A lower bound from an effective Hamiltonian: two C–H σ bonds and one empty orbital of methylborane with its C–H5 bond stretched to 1.50 Å

Methylborane (CH₅B, SMILES CB), with its C–H5 bond stretched from 1.09 to 1.50 Å. Bond lengths in Å: C–H3 1.09. We keep 4 electrons in 5 localized RHF/cc-pVDZ orbitals, and freeze the other 12. Filled in the mean field: 1 = σ(C–H3), 2 = σ(C–H5). Empty: 3 = p(B), 4 = σ*(C–H5), 5 = σ*(C–H3).
H = Σ h_pq E_pq + ½ Σ (pq|rs) (E_pq E_rs − δ_qr E_ps), where E_pq = a†_p↑ a_q↑ + a†_p↓ a_q↓. It is defined by these rounded integrals, in millihartree, with h_pq = h_qp and (pq|rs) = (qp|rs) = (rs|pq). Any others are small, and are set to zero.
h11 = −2067, h22 = −1744, h33 = −809, h44 = −1360, h55 = −1193, h12 = −96, h13 = 59, h14 = −45, h15 = −135, h23 = 55, h24 = −188, h25 = −43, h34 = −6, h35 = −16, h45 = −43
(11|11) = 691, (11|22) = 362, (11|33) = 252, (11|44) = 399, (11|55) = 633, (22|22) = 548, (22|33) = 237, (22|44) = 536, (22|55) = 365, (33|33) = 481, (33|44) = 244, (33|55) = 251, (44|44) = 570, (44|55) = 406, (55|55) = 634
(12|12) = 15, (13|13) = 5, (14|14) = 21, (15|15) = 152, (23|23) = 5, (24|24) = 155, (25|25) = 15, (34|34) = 3, (35|35) = 2, (45|45) = 21
(11|12) = 4, (11|13) = −34, (11|14) = 1, (11|15) = 1, (11|23) = −15, (11|24) = 108, (11|25) = 26, (11|34) = −15, (11|35) = −3, (11|45) = 7, (22|12) = 22, (22|13) = −15, (22|14) = 25, (22|15) = 72, (22|23) = −28, (22|24) = −12, (22|25) = 3, (22|35) = −9, (22|45) = 8, (33|12) = −2, (33|13) = 15, (33|14) = −6, (33|15) = 33, (33|23) = 19, (33|24) = 42, (33|25) = −6, (33|34) = −4, (33|35) = −2, (33|45) = −10, (44|12) = 17, (44|13) = −16, (44|14) = 20, (44|15) = 93, (44|23) = −28, (44|24) = 7, (44|25) = 1, (44|34) = −2, (44|35) = −11, (44|45) = 2, (55|12) = 1, (55|13) = −30, (55|14) = −1, (55|15) = −5, (55|23) = −14, (55|24) = 113, (55|25) = 20, (55|34) = −14, (55|35) = −3, (55|45) = 1
(12|13) = −4, (12|14) = 17, (12|15) = 12, (12|23) = −4, (12|24) = 6, (12|25) = 10, (12|34) = −2, (12|35) = −3, (12|45) = 13, (13|14) = −4, (13|23) = 3, (13|24) = −6, (13|25) = −4, (13|34) = 2, (13|35) = 2, (13|45) = −4, (14|15) = 7, (14|23) = −5, (14|24) = −1, (14|25) = 12, (14|34) = −2, (14|35) = −3, (14|45) = 18, (15|23) = −5, (15|24) = 42, (15|25) = −8, (15|34) = −6, (15|35) = −12, (15|45) = −7, (23|24) = 4, (23|25) = −3, (23|34) = 1, (23|35) = 1, (23|45) = −4, (24|25) = 5, (24|34) = −16, (24|35) = −5, (24|45) = −6, (25|34) = −2, (25|35) = −1, (25|45) = 16, (34|35) = 1, (34|45) = −2, (35|45) = −2

The aim is a lower bound on the lowest singlet level from a small matrix. The search is for the few configurations that have to be treated exactly. The exact low levels and their states were computed first, by diagonalization. No proof relies on them, but they were used to pose the problem, and help to choose where to start, which bounds to try or keep and when to stop. A ket such as |2ud00⟩ is the normalized, spin-adapted configuration with those occupations n1, n2, …, where u and d are single electrons that raise and lower the running spin by ½ (Condon–Shortley phases, creators in orbital order). Numbers are shown rounded, so 0.00 need not be exactly zero, and bounds are rounded outwards. Any number whose inputs aren't all shown comes from unrounded values, and a list of the lowest or largest may stop within a tie.

Setting up
E₁ ≤ E₂ ≤ … are the levels of H on the 50 singlet configurations of 4 electrons.
Measure energies from ⟨22000|H|22000⟩ = 2h11 + 2h22 + (11|11) + (22|22) + 4(11|22) − 2(12|12) = −2·2067 − 2·1744 + 691 + 548 + 4·362 − 2·15 = −4965. The mean field of |22000⟩, F_pq = h_pq + Σ_r n_r [(pq|rr) − ½(pr|rq)], has F11 = −667, F22 = −487, F33 = 159, F44 = 334, F55 = 636, F12 = −70, F34 = −36, F35 = −37 and F45 = −25, with the rest at most 1 in size.
The lowest diagonal energies:
  |22000⟩ at 0
  ⟨2ud00|H|2ud00⟩ = F33 − F22 − (22|33) + 2(23|23) = 159 + 487 − 237 + 2·5 = 419 (σ(C–H5) → p(B))
  ⟨u2d00|H|u2d00⟩ = F33 − F11 − (11|33) + 2(13|13) = 159 + 667 − 252 + 2·5 = 584 (σ(C–H3) → p(B))
  |2u0d0⟩ at 595, |u20d0⟩ at 644

Round 1
Gershgorin's theorem, with positive weights w, comes from a square (w_g c_f ± w_f c_g)² in the amplitudes of each two coupled configurations. Outside a chosen model space, it puts H above the diagonal matrix G_f = H_ff − R_f/w_f, with R_f = Σ |H_fg| w_g over the others outside. If the model space has m configurations, then by min-max level m + 1 is at least the lowest row G_f.
Take |22000⟩ as the model space. To reach a target t, start at w = 1 and keep raising each weight to the first whole number above R_f/(H_ff − t).
Take the target t = 170, the best for the fold below of ten that were tried, each raised by bisection as far as limited weights allow. Seven rows fall short, the worst needing 817/249 = 3.3 for |2ud00⟩, 833/414 = 2.0 for |u2d00⟩ and 639/425 = 1.5 for |2u0d0⟩. The weights settle at 7 for |2ud00⟩; 5 for |u2d00⟩; 3 for |2u0d0⟩, |u20d0⟩, |2u00d⟩, |20ud0⟩ and |udud0⟩; 2 for 15 more; 1 elsewhere. For example:
  |2ud00⟩: 419 − (78·5 to |u2d00⟩ + 54·3 to |20ud0⟩ + 1188 to 31 others)/7 = 170
Solving numerically puts the best energy e for the fold below near −94. For comparison, first take e = 0.
Let i and j run over a model space, and on the span of the other configurations let H be at least a diagonal matrix with entries b_f > e. Completing the square in their amplitudes folds them into the effective Hamiltonian M_ij = H_ij − Σ_f H_if H_fj/(b_f − e) (Löwdin's partitioning). As H − e has no more negative eigenvalues than M − e, and M falls as e rises, level k is at least the lesser of e and M's k-th eigenvalue.
Fold into |22000⟩, with b_f = G_f and e = 0. The largest terms:
  |20020⟩: coupling 155; H_ff = 926, b_f − e = 322
  |uu0dd⟩: coupling 52; H_ff = 1437.5, b_f − e = 761
  |ud0ud⟩: coupling −54; H_ff = 1166.5, b_f − e = 340
  |02002⟩: coupling 152; H_ff = 1703, b_f − e = 837
Then:
  M11 = 0 − 155²/322 − 152²/837 − 54²/340 − … = −116.81
So E₁ ≥ −116.9. As e falls from 0, M rises at the rate Σ H_1f²/(b_f − e)² = 0.30 at first, so the two meet below −116.8/1.30 = −89, rounded up.
Fold into |22000⟩, with b_f = G_f and e = −94. The largest terms:
  |20020⟩: coupling 155; H_ff = 926, b_f − e = 416
  |uu0dd⟩: coupling 52; H_ff = 1437.5, b_f − e = 855
  |ud0ud⟩: coupling −54; H_ff = 1166.5, b_f − e = 434
  |02002⟩: coupling 152; H_ff = 1703, b_f − e = 931
Then:
  M11 = 0 − 155²/416 − 152²/931 − 54²/434 − … = −94.44
So E₁ ≥ −94.5.
A configuration with the coupling v to M's eigenvector costs the bound v²/(b_f − e), against a second-order estimate of v²/(H_ff − e). Moving it into the model space should save about the difference, but moving in a low configuration may instead raise every b_f.
Candidates:
  |2ud00⟩: H_ff = 419, v = 1.4, cost 0.008, estimate 0.004
  |20020⟩: H_ff = 926, v = 155, cost 58, estimate 24
  |u2d00⟩: H_ff = 584, v = −1.4, cost 0.007, estimate 0.003
  |ud0ud⟩: H_ff = 1166.5, v = −54, cost 6.7, estimate 2.3
  |02002⟩: H_ff = 1703, v = 152, cost 25, estimate 13
Moving in each pair, with a new scan of the targets for each:
  |2ud00⟩ and |20020⟩, with t = 210: E₁ ≥ −57.0
  |2ud00⟩ and |u2d00⟩, with t = 290: E₁ ≥ −78.9
  |2ud00⟩ and |ud0ud⟩, with t = 340: E₁ ≥ −77.1
  |2ud00⟩ and |02002⟩, with t = 190: E₁ ≥ −68.1
  |20020⟩ and |u2d00⟩, with t = 230: E₁ ≥ −57.0
  |20020⟩ and |ud0ud⟩, with t = 40: E₁ ≥ −51.6
  |20020⟩ and |02002⟩, with t = 0.6 H_ff − 220: E₁ ≥ −49.0
  |u2d00⟩ and |ud0ud⟩, with t = 240: E₁ ≥ −75.5
  |u2d00⟩ and |02002⟩, with t = 0.4 H_ff + 20: E₁ ≥ −75.1
  |ud0ud⟩ and |02002⟩, with t = 190: E₁ ≥ −71.0

Round 2
Take |22000⟩, |20020⟩ and |02002⟩ as the model space.
Take the target t = 0.6 H_ff − 220. 14 rows fall short, the worst needing 795/388 = 2.05 for |2ud00⟩, 816/454 = 1.8 for |u2d00⟩ and 903/596 = 1.5 for |udud0⟩. The weights settle at 37 for |2ud00⟩; 35 for |u2d00⟩; 28 for |udud0⟩; 23 for |20ud0⟩, |uudd0⟩ and |udu0d⟩; 5 to 19 for 41 more. For example:
  |2ud00⟩: 419 − (78·35 to |u2d00⟩ + 152·13 to |0ud02⟩ + 9628 to 30 others)/37 = 32
Fold into |22000⟩, |20020⟩ and |02002⟩, with b_f = 0.6 H_ff − 220 and e = −49. The largest terms:
  |20ud0⟩: couplings 5.7, −48, 0; H_ff = 876, b_f − e = 355
  |ud020⟩: couplings 1.4, −81, 0; H_ff = 1075, b_f − e = 474
  |uu0dd⟩: couplings 52, 73, 73; H_ff = 1437.5, b_f − e = 691.5
  |ud002⟩: couplings 11, 0, −91; H_ff = 1608, b_f − e = 794
  |00022⟩: couplings 0, 152, 155; H_ff = 2645, b_f − e = 1416
Then:
  M11 = 0 − 54²/529 − 52²/691.5 − 21²/854 − … = −11.3
  M22 = 926 − 152²/1416 − 81²/474 − 73²/691.5 − … = 863.1
  M33 = 1703 − 155²/1416 − 91²/794 − 73²/691.5 − … = 1657.2
  M23 = 0 − 152·155/1416 − 73·73/691.5 − 16·16/529 + … = −26.5
  M13 = 152 − 52·73/691.5 − 54·16/529 + 11·91/794 + … = 145.9
M's lower triangle:
  |22000⟩: −11.3
  |20020⟩: 149.3, 863.1
  |02002⟩: 145.9, −26.5, 1657.2
Its eigenvalues are −49.0, 887.9 and 1670.1. So E₁ ≥ −49.
The eigenvector for E₁ is (0.98, −0.16, −0.09). Candidates:
  |2ud00⟩: H_ff = 419, v = 5.09, cost 0.32, estimate 0.055
  |u2d00⟩: H_ff = 584, v = 0.08, cost 0.000, estimate 0.000
  |uu0dd⟩: H_ff = 1437.5, v = 33, cost 1.6, estimate 0.73
  |ud0ud⟩: H_ff = 1166.5, v = −49, cost 4.6, estimate 2.0
  |00022⟩: H_ff = 2645, v = −38, cost 1.0, estimate 0.54
Moving in each pair, with a new scan of the targets for each:
  |2ud00⟩ and |u2d00⟩, with t = 0.6 H_ff − 120: E₁ ≥ −47.16
  |2ud00⟩ and |uu0dd⟩, with t = 330: E₁ ≥ −46.16
  |2ud00⟩ and |ud0ud⟩, with t = 220: E₁ ≥ −44.14
  |2ud00⟩ and |00022⟩, with t = 0.6 H_ff − 170: E₁ ≥ −47.60
  |u2d00⟩ and |uu0dd⟩, with t = 0.6 H_ff − 160: E₁ ≥ −46.69
  |u2d00⟩ and |ud0ud⟩, with t = 120: E₁ ≥ −44.23
  |u2d00⟩ and |00022⟩, with t = 0.6 H_ff − 170: E₁ ≥ −47.83
  |uu0dd⟩ and |ud0ud⟩, with t = 40: E₁ ≥ −44.46
  |uu0dd⟩ and |00022⟩, with t = 0.6 H_ff − 210: E₁ ≥ −47.04
  |ud0ud⟩ and |00022⟩, with t = 190: E₁ ≥ −44.61

Round 3
Take |22000⟩, |20020⟩, |02002⟩, |2ud00⟩ and |ud0ud⟩ as the model space.
Take the target t = 220. Five rows fall short, the worst needing 733/364 = 2.0 for |u2d00⟩, 565/375 = 1.5 for |2u0d0⟩ and 533/424 = 1.3 for |u20d0⟩. The weights settle at 3 for |u2d00⟩ and |2u0d0⟩; 2 for |u20d0⟩, |2u00d⟩, |20ud0⟩, |udud0⟩, |u200d⟩, |uudd0⟩ and |udu0d⟩; 1 elsewhere. For example:
  |2u0d0⟩: 595 − (152 to |0u0d2⟩ + 71·2 to |u200d⟩ + 463 to 27 others)/3 = 343
Fold into |22000⟩, |20020⟩, |02002⟩, |2ud00⟩ and |ud0ud⟩, with b_f = G_f and e = −44.14. The largest terms:
  |200ud⟩: couplings 7.1, −48, 0, −7, −98; H_ff = 1287, b_f − e = 560
  |u2d00⟩: couplings −1.4, 0, −17, 78, 4.9; H_ff = 584, b_f − e = 302
  |ud020⟩: couplings 1.4, −81, 0, 2, −45; H_ff = 1075, b_f − e = 348
  |uu0dd⟩: couplings 52, 73, 73, −3.7, −235; H_ff = 1437.5, b_f − e = 959
  |0ud02⟩: couplings 0, 0, 0, 152, −1.4; H_ff = 2117, b_f − e = 1431
  |00022⟩: couplings 0, 152, 155, 0, −54; H_ff = 2645, b_f − e = 2261
Then:
  M11 = 0 − 52²/959 − 21²/1266 − 11²/357 − … = −4.40
  M22 = 926 − 81²/348 − 152²/2261 − 73²/959 − … = 876.50
  M33 = 1703 − 155²/2261 − 91²/887 − 73²/959 − … = 1667.41
  M44 = 419 − 78²/302 − 152²/1431 − 68²/640 − … = 347.80
  M23 = 0 − 152·155/2261 − 73·73/959 − 8.5·17/489 + … = −17.13
M's lower triangle:
  |22000⟩: −4.40
  |20020⟩: 152.06, 876.503
  |02002⟩: 149.07, −17.13, 1667.41
  |2ud00⟩: −1.13, −15.43, 2.16, 347.80
  |ud0ud⟩: −37.18, −9.70, −1.08, 8.83, 1062.30
Its eigenvalues are −44.14, 347.28, 900.815, 1065.02 and 1680.65. So E₁ ≥ −44.14.

A trial state for E₁
Let ψ be the normalized lowest state in a trial space of selected configurations, with the mean μ (an upper bound), the residual r = (H − μ)ψ and the variance σ² = |r|². Select |22000⟩, |20020⟩, |02002⟩, |2ud00⟩ and |ud0ud⟩. Then μ = −40.25 and σ² = 3740. Here ψ = 0.98|22000⟩ − 0.16|20020⟩ − 0.09|02002⟩ + 0.04|ud0ud⟩ − 0.01|2ud00⟩.
The largest |r| are 39 on |00022⟩, 24 on |uu0dd⟩ and 17 on |02020⟩. Totals above each cut:
  above 30: one configuration, gain 0.58, share 41%
  above 20: two configurations, gain 0.96, share 57%
  above 10: nine configurations, gain 1.8, share 89%
  above 5: 14 configurations, gain 2.0, share 96%
Here the gains are second-order estimates, and the shares are parts of |r|². Add all above 10, and then any whose new residuals are above it, which takes the trial space from five to 15 configurations. Then μ = −42.3 and σ² = 376.

Result
So E₁ lies in [−44.14, −42.3], a window of 1.84. Diagonalization gives E₁ = −42.576 and E₂ = 347 (computed).

A second case: two C–H σ bonds and one empty orbital of methylborane

Methylborane (CH₅B, SMILES CB). Bond lengths in Å: C–H3, C–H5 1.09. We keep 4 electrons in 5 delocalized RHF/cc-pVDZ orbitals, named by their main parts, and freeze the other 12. Filled in the mean field: 1 = σ(C–H3) + σ(C–H5), 2 = σ(C–H3) − σ(C–H5). Empty: 3 = p(B), 4 = σ*(C–H5) + σ*(C–H3), 5 = σ*(C–H5) − σ*(C–H3).
Now H has these integrals:
h11 = −2257, h22 = −1979, h33 = −844, h44 = −1297, h55 = −1240, h13 = 62, h14 = −231, h15 = −6, h24 = −3, h25 = 111, h34 = −63, h35 = −1, h45 = −1
(11|11) = 597, (11|22) = 527, (11|33) = 250, (11|44) = 557, (11|55) = 513, (22|22) = 523, (22|33) = 257, (22|44) = 502, (22|55) = 518, (33|33) = 476, (33|44) = 246, (33|55) = 264, (44|44) = 555, (44|55) = 509, (55|55) = 552
(12|12) = 139, (13|13) = 7, (14|14) = 113, (15|15) = 50, (23|23) = 3, (24|24) = 65, (25|25) = 113, (34|34) = 7, (35|35) = 4, (45|45) = 98
(11|13) = −31, (11|14) = 89, (11|15) = 2, (11|25) = −18, (11|34) = 18, (22|13) = −24, (22|14) = 43, (22|25) = −35, (22|34) = 20, (33|13) = 22, (33|14) = 23, (33|25) = −38, (33|34) = −27, (44|12) = 5, (44|13) = −28, (44|14) = 79, (44|15) = 4, (44|24) = −2, (44|25) = −16, (44|34) = 19, (44|45) = −4, (55|12) = −5, (55|13) = −21, (55|14) = 51, (55|24) = 4, (55|25) = −60, (55|34) = 19, (55|45) = 4
(12|15) = 39, (12|23) = −16, (12|24) = −57, (12|35) = −18, (12|45) = −105, (13|14) = 2, (13|25) = −12, (13|34) = −4, (14|15) = 2, (14|24) = 3, (14|25) = −78, (14|34) = −9, (14|45) = 2, (15|23) = −10, (15|24) = −52, (15|25) = −3, (15|35) = −9, (15|45) = −44, (23|24) = 11, (23|35) = 2, (23|45) = 14, (24|35) = 12, (24|45) = 59, (25|34) = 10, (25|45) = 2, (35|45) = 17

The aim is a lower bound on the lowest singlet level from a small matrix. The search is for the few configurations that have to be treated exactly. Again the exact levels and states were used to pose the problem, and help to choose where to start, which bounds to try or keep and when to stop.

Setting up
E₁ ≤ E₂ ≤ … are the levels of H on the 50 singlet configurations of 4 electrons.
Measure energies from ⟨22000|H|22000⟩ = 2h11 + 2h22 + (11|11) + (22|22) + 4(11|22) − 2(12|12) = −2·2257 − 2·1979 + 597 + 523 + 4·527 − 2·139 = −5522. The mean field of |22000⟩ has F11 = −745, F22 = −541, F33 = 160, F44 = 643 and F55 = 659, with the rest at most 4 in size.
The lowest diagonal energies:
  |22000⟩ at 0
  ⟨2ud00|H|2ud00⟩ = F33 − F22 − (22|33) + 2(23|23) = 160 + 541 − 257 + 2·3 = 450
  ⟨u2d00|H|u2d00⟩ = F33 − F11 − (11|33) + 2(13|13) = 160 + 745 − 250 + 2·7 = 669
  ⟨2u0d0|H|2u0d0⟩ = F44 − F22 − (22|44) + 2(24|24) = 643 + 541 − 502 + 2·65 = 812
  |2u00d⟩ at 908, |u200d⟩ at 991

Round 1
Take |22000⟩ as the model space.
Take the target t = 0.7 H_ff − 240, the best for the fold below of ten that were tried, each raised by bisection as far as limited weights allow. 20 rows fall short, the worst needing 574/375 = 1.5 for |2ud00⟩, 693/441 = 1.6 for |u2d00⟩ and 839/603 = 1.4 for |20ud0⟩. The weights settle at 29 for |u2d00⟩; 27 for |20ud0⟩; 25 for |ud0ud⟩; 24 for |20020⟩ and |02ud0⟩; 23 for |udu0d⟩ and |02002⟩; 4 to 22 for 42 more. For example:
  |u2d00⟩: 669 − (113·16 to |u0d02⟩ + 69·24 to |02ud0⟩ + 9187 to 22 others)/29 = 233
Solving numerically puts the best energy e for the fold below near −48. For comparison, first take e = 0.
Fold into |22000⟩, with b_f = 0.7 H_ff − 240 and e = 0. The largest terms:
  |20020⟩: coupling 65; H_ff = 1568, b_f − e = 858
  |20002⟩: coupling 113; H_ff = 1629, b_f − e = 900
  |ud0ud⟩: coupling 130; H_ff = 1941.5, b_f − e = 1119
  |02020⟩: coupling 113; H_ff = 1926, b_f − e = 1108
Then:
  M11 = 0 − 130²/1119 − 113²/900 − 113²/1108 − … = −51.1
So E₁ ≥ −51.1. As e falls from 0, M rises at the rate Σ H_1f²/(b_f − e)² = 0.051 at first, so the two meet below −51/1.05 = −48.
Fold into |22000⟩, with b_f = 0.7 H_ff − 240 and e = −48. The largest terms:
  |20020⟩: coupling 65; H_ff = 1568, b_f − e = 906
  |20002⟩: coupling 113; H_ff = 1629, b_f − e = 948
  |ud0ud⟩: coupling 130; H_ff = 1941.5, b_f − e = 1167
  |02020⟩: coupling 113; H_ff = 1926, b_f − e = 1156
Then:
  M11 = 0 − 130²/1167 − 113²/948 − 113²/1156 − … = −48.75
So E₁ ≥ −48.8.
Candidates:
  |2ud00⟩: H_ff = 450, v = 0, cost 0, estimate 0
  |20002⟩: H_ff = 1629, v = 113, cost 13, estimate 7.6
  |uudd0⟩: H_ff = 1432, v = 0, cost 0, estimate 0
  |ud0ud⟩: H_ff = 1941.5, v = 130, cost 14, estimate 8.5
Moving in each one, with a new scan of the targets for each:
  |2ud00⟩, with t = 0.8 H_ff − 410: E₁ ≥ −48.4
  |20002⟩, with t = 0.8 H_ff − 380: E₁ ≥ −41.6
  |uudd0⟩, with t = 0.7 H_ff − 240: E₁ ≥ −48.8
  |ud0ud⟩, with t = 250: E₁ ≥ −47.7

Round 2
Take |22000⟩ and |20002⟩ as the model space.
Take the target t = 0.8 H_ff − 380. 22 rows fall short, the worst needing 693/514 = 1.3 for |u2d00⟩, 815/622 = 1.3 for |20ud0⟩ and 889/697.5 = 1.3 for |udu0d⟩. The weights settle at 35 for |u2d00⟩ and |20ud0⟩; 34 for |02ud0⟩; 32 for |udu0d⟩; 28 for |uud0d⟩; 27 for |u0d20⟩ and |0udud⟩; 7 to 26 for 41 more. For example:
  |20ud0⟩: 1211 − (139·34 to |02ud0⟩ + 112·32 to |udu0d⟩ + 13155 to 24 others)/35 = 598
Fold into |22000⟩ and |20002⟩, with b_f = 0.8 H_ff − 380 and e = −41.6. The largest terms:
  |20020⟩: couplings 65, 98; H_ff = 1568, b_f − e = 916
  |uu0dd⟩: couplings 45, 135; H_ff = 1808.5, b_f − e = 1108
  |ud0ud⟩: couplings 130, −132; H_ff = 1941.5, b_f − e = 1215
  |02020⟩: couplings 113, 0; H_ff = 1926, b_f − e = 1202
  |02002⟩: couplings 50, 139; H_ff = 2005, b_f − e = 1266
Then:
  M11 = 0 − 130²/1215 − 113²/1202 − 65²/916 − … = −34.1
  M22 = 1629 − 135²/1108 − 139²/1266 − 132²/1215 − … = 1561.9
  M12 = 113 + 130·132/1215 − 65·98/916 − 50·139/1266 + … = 109.3
M's lower triangle:
  |22000⟩: −34.1
  |20002⟩: 109.3, 1561.86
Its eigenvalues are −41.6 and 1569.3. So E₁ ≥ −41.6.
The eigenvector for E₁ is (1.00, −0.07). Candidates:
  |2ud00⟩: H_ff = 450, v = 0, cost 0, estimate 0
  |20020⟩: H_ff = 1568, v = 58, cost 3.7, estimate 2.1
  |uudd0⟩: H_ff = 1432, v = 0, cost 0, estimate 0
  |ud0ud⟩: H_ff = 1941.5, v = 139, cost 16, estimate 9.7
  |02020⟩: H_ff = 1926, v = 113, cost 11, estimate 6.5
Moving in each pair, with a new scan of the targets for each, but keeping equal weights where they do nearly as well:
  |2ud00⟩ and |20020⟩, with equal weights: E₁ ≥ −39.93
  |2ud00⟩ and |uudd0⟩, with t = 0.9 H_ff − 560: E₁ ≥ −41.46
  |2ud00⟩ and |ud0ud⟩, with equal weights: E₁ ≥ −38.51
  |2ud00⟩ and |02020⟩, with equal weights: E₁ ≥ −37.99
  |20020⟩ and |uudd0⟩, with equal weights: E₁ ≥ −40.76
  |20020⟩ and |ud0ud⟩, with t = 250: E₁ ≥ −34.74
  |20020⟩ and |02020⟩, with t = 250: E₁ ≥ −36.57
  |uudd0⟩ and |ud0ud⟩, with t = 280: E₁ ≥ −38.77
  |uudd0⟩ and |02020⟩, with t = 0.8 H_ff − 360: E₁ ≥ −37.29
  |ud0ud⟩ and |02020⟩, with t = 250: E₁ ≥ −32.50

Round 3
Take |22000⟩, |20002⟩, |ud0ud⟩ and |02020⟩ as the model space.
Take the target t = 250. Two rows fall short, needing 574/200 = 2.9 for |2ud00⟩ and 665/419 = 1.6 for |u2d00⟩. The weights settle at 3 for |2ud00⟩; 2 for |u2d00⟩; 1 elsewhere. For example:
  |2ud00⟩: 450 − (113 to |0ud20⟩ + 92 to |u0dud⟩ + 369 to 20 others)/3 = 259
Fold into |22000⟩, |20002⟩, |ud0ud⟩ and |02020⟩, with b_f = G_f and e = −32.5. The largest terms:
  |2u00d⟩: couplings 1.4, −34, −16, 0; H_ff = 908, b_f − e = 430
  |20ud0⟩: couplings 16, 24, −18, 0; H_ff = 1211, b_f − e = 384
  |20020⟩: couplings 65, 98, −158, 139; H_ff = 1568, b_f − e = 1093
  |uu0dd⟩: couplings 45, 135, 96, 135; H_ff = 1808.5, b_f − e = 1437
  |02002⟩: couplings 50, 139, −158, 98; H_ff = 2005, b_f − e = 1395
  |00022⟩: couplings 0, 113, 130, 113; H_ff = 3395, b_f − e = 3094
Then:
  M11 = 0 − 65²/1093 − 50²/1395 − 45²/1437 − … = −8.63
  M22 = 1629 − 139²/1395 − 135²/1437 − 98²/1093 − … = 1583.76
  M33 = 1941.50 − 158²/1093 − 158²/1395 − 96²/1437 − … = 1884.04
  M44 = 1926 − 139²/1093 − 135²/1437 − 98²/1395 − … = 1882.07
  M24 = 0 − 135·135/1437 − 98·139/1093 − 139·98/1395 + … = −39.06
M's lower triangle:
  |22000⟩: −8.634
  |20002⟩: 97.81, 1583.76
  |ud0ud⟩: 142.70, −115.65, 1884.04
  |02020⟩: 97.10, −39.06, −115.294, 1882.07
Its eigenvalues are −32.50, 1544.12, 1822.79 and 2006.82. So E₁ ≥ −32.5.

A trial state for E₁
Select |22000⟩, |20002⟩, |ud0ud⟩ and |02020⟩. Then μ = −25.3 and σ² = 7680. Here ψ = 0.99|22000⟩ − 0.07|ud0ud⟩ − 0.07|20002⟩ − 0.06|02020⟩.
The largest |r| are 60 on |20020⟩, 45 on |02002⟩ and 25 on |00022⟩. Add all above 20, and then any whose new residuals are above it, which takes the trial space from four to nine configurations. Then μ = −29.6 and σ² = 565.

Result
So E₁ lies in [−32.5, −29.6], a window of 2.9. Diagonalization gives E₁ = −30.053 and E₂ = 424 (computed).